A two-dimensional exciton with Rashba coupling in both bands

In effective atomic units, H = ½p² + (σ_xp_y − σ_yp_x) − 0.75(τ_xp_y − τ_yp_x) − 1/r describes the relative motion at zero total momentum, with Pauli matrices σ and τ for the two carriers and no exchange. Enclose E, the lowest level with J_z = L_z + (σ_z + τ_z)/2 = 2, in the 2D continuum.

Bounds, including intermediate ones, are rounded outwards (lower ones down, upper ones up), and each ε up to which W ≥ 0 is proved is rounded down. Gaps and percentages come from the printed numbers.

Without the attraction, H₀ has the lowest band ½p² − √((1.75p_y)² + (1.75p_x)²). Its minimum is at |p| = 1.75, where the energy is E₀ = −1.75²/2 = −49/32.

Absorbing the coupling into a matrix gauge field costs at most (3.0625 + 3.0625)/2, so the diamagnetic inequality gives E ≥ −2 − 3.0625 = −5.0625. Giving 0.135p² to the attraction puts its lowest level in this sector, n = 3/2, at −(2/9)/0.27. Then the band of H₀ − 0.135p² starts at −1.75²/1.46 ≥ −2.0977. Together, E ≥ −2.9208. From above, the trial function r e^(−λr) with n, m, spin = 3/2, 1, ↑↑ has ⟨H⟩ = 0.5λ² − (2/3)λ, and λ = 0.67 gives E ≤ −0.2222.

To prove E ≥ ε, show that H − ε has no negative eigenvalue. For a share t of the kinetic energy, write H − ε = [t(p² + λ²)/2 − 1/r] + W. The bracket is diagonal in the Sturmians, which are Coulomb functions with the common exponent λ and ⟨1/r⟩ = 1. Its entries are tλn − 1, with n = radial nodes + |m| + ½, so only the first few are negative. If W ≥ 0, then W ≥ WP(PWP)⁻¹PW for any projector P (Aronszajn), and with P on a few Sturmians that leaves a finite matrix. For one function φ, with w = ⟨s, Wφ⟩ on each Sturmian s, the determinant changes sign, so that one negative eigenvalue is lifted, if ⟨φ, Wφ⟩ + Σw²/(tλn − 1) < 0. Sturmians left out of a table have w = 0.

Take t = 0.22, λ = 2.2 and ε = −2.5. Then the band of H₀ − 0.11p² starts at −1.75²/1.56 ≥ −1.96315. That is at least ε + tλ²/2 = −1.9676, so W ≥ 0. For the single Sturmian φ with n, m, spin = 3/2, 1, ↑↑,
  Wφ = [2.574/r + 0.08 + (σ_xp_y − σ_yp_x) − 0.75(τ_xp_y − τ_yp_x)]φ.
The table has each operator's element between s and φ at λ = 1. By scaling, w is their sum with the weights 0.08/2.2 ≈ 0.036364, 1 and −0.75, plus 2.574 for s = φ.
s (n, m, spin) | overlap | σ_xp_y − σ_yp_x | τ_xp_y − τ_yp_x | w | tλn − 1 | w²/(tλn − 1)
3/2, 1, ↑↑ | 3/2 | 0 | 0 | 2.629 | −0.274 | −25.22
5/2, 1, ↑↑ | −√3/2 | 0 | 0 | −0.03149 | 0.21 | 0.0047
5/2, 2, ↑↓ | 0 | 0 | √3 | −1.299 | 0.21 | 8.035
5/2, 2, ↓↑ | 0 | √3 | 0 | 1.732 | 0.21 | 14.28
The last column and ⟨φ, Wφ⟩ = 2.629 add up to −0.27 < 0. That lifts the bracket's only negative entry, so E ≥ −2.5.

A mixture φ = Σ c·s does better, at t = 0.23, λ = 1.8 and ε = −2.41. Then the band of H₀ − 0.115p² starts at −1.75²/1.54 = −175/88. That covers ε + tλ²/2 = −2.0374. With ⟨X⟩ for ⟨s, Xφ⟩ at λ = 1.8,
  w = ⟨s, Wφ⟩ = 1.386·n·c + 0.79⟨1⟩ + ⟨σ_xp_y − σ_yp_x⟩ − 0.75⟨τ_xp_y − τ_yp_x⟩.
s (n, m, spin) | c | ⟨1⟩ | ⟨σ_xp_y − σ_yp_x⟩ | ⟨τ_xp_y − τ_yp_x⟩ | w | tλn − 1 | w²/(tλn − 1)
3/2, 1, ↑↑ | 15 | 12.02 | −8.660 | 6.928 | 26.82 | −0.379 | −1898
5/2, 1, ↑↑ | 1 | −5.828 | 0 | 0 | −1.139 | 0.035 | 37.07
5/2, 2, ↑↓ | 4 | 5.556 | 0 | 25.98 | −1.236 | 0.035 | 43.65
5/2, 2, ↓↑ | −5 | −6.944 | 25.98 | 0 | 3.169 | 0.035 | 286.9
7/2, 1, ↑↑ | 0 | −0.7857 | 3.536 | −2.828 | 5.036 | 0.449 | 56.48
7/2, 2, ↑↓ | 0 | −2.485 | 0 | 2.236 | −3.640 | 0.449 | 29.51
7/2, 2, ↓↑ | 0 | 3.106 | 2.236 | 0 | 4.690 | 0.449 | 48.99
7/2, 3, ↓↓ | 0 | 0 | 10.95 | −13.69 | 21.22 | 0.449 | 1003
Here Σ cw = 380.4 and the last column sums to −392.4. Their total is negative, so E ≥ −2.41.

Now P takes all Sturmians with n ≤ N. The upper bound is Rayleigh–Ritz's in the same shells, with its own λ, and both are checked in interval arithmetic.
N | functions | λ | t | lower | upper | gap/binding | seconds, given λ
3/2 | 1 | 2.2 | 0.22 | −2.50 | −0.2 | 3.3 | 0.007
5/2 | 4 | 2.2 | 0.19 | −2.37 | −1.37 | 1.4 | 0.008
7/2 | 8 | 2.2 | 0.175 | −2.280 | −2.12 | 0.23 | 0.009
11/2 | 16 | 2.2 | 0.165 | −2.2371 | −2.216 | 0.030 | 0.009
15/2 | 24 | 2.2 | 0.164 | −2.22986 | −2.2273 | 0.0037 | 0.01
21/2 | 36 | 2.2 | 0.164 | −2.228932 | −2.228838 | 1.3e-4 | 0.01
29/2 | 52 | 2.2 | 0.164 | −2.22889770 | −2.22889674 | 1.4e-6 | 0.01
41/2 | 76 | 2.2 | 0.16 | −2.22889734845 | −2.22889734750 | 1.4e-9 | 0.01
The binding energy obeys 0.69764734750 ≤ E₀ − E ≤ 0.69764734845, and relative gaps use its lower end. The earlier lower bounds fall short of the best upper one by 406% (diamagnetic inequality), 99.2% (shared kinetic energy), 39% (one-function projection) and 26% (mixture).

Perturbation theory from −2/9 adds −3.125 (|m| = 2) at second order. Its total, −3.35, is below the best lower bound by 161% of the binding energy.

At N = 21/2 and λ = 2.2, a small t leaves more Sturmians with tλn < 1, and a large t makes W ≥ 0 fail sooner:
t | 1/(tλ) | W ≥ 0 is proved up to ε = | lower
0.02 | 22.7 | −1.6109 | none found
0.04 | 11.4 | −1.6919 | none found
0.09 | 5.05 | −1.9005 | −2.22919
0.164 | 2.77 | −2.2286 | −2.228932
0.32 | 1.42 | −3.0263 | −3.027

The best Ritz function's moments (uncertified), with the first trial's in brackets, are ⟨1/r⟩ ≈ 0.894 (0.447), ⟨r⟩ ≈ 1.38 (2.99), ⟨σ_xp_y − σ_yp_x⟩ ≈ −2.04 (0), ⟨τ_xp_y − τ_yp_x⟩ ≈ 2.03 (0), ⟨σ_z⟩ ≈ 0.0839 (1.00) and ⟨σ·τ⟩ ≈ −0.946 (1.00). The weights of abs(m) = 1, 2 and 3 are 0.3051, 0.4867 and 0.2082.

Other levels, bounded the same way:
sector | level | lower | upper | level − E ≥ | ≤
J_z = 0, even mirror parity | 1 | −2.06180 | −2.06179 | 0.16709 | 0.16711
J_z = 0, odd mirror parity | 1 | −4.40352 | −4.40351 | −2.17463 | −2.17461
J_z = 1 | 1 | −3.72931 | −3.72930 | −1.50042 | −1.50040

Varying a factor on the coupling:
factor | E₀ | binding at least | at most
0.3 | −0.1378 | 0.32795 | 0.32796
0.7 | −0.7503 | 0.54331 | 0.54333
1 | −49/32 | 0.69764 | 0.69765
1.4 | −3.00125 | 0.89132 | 0.89133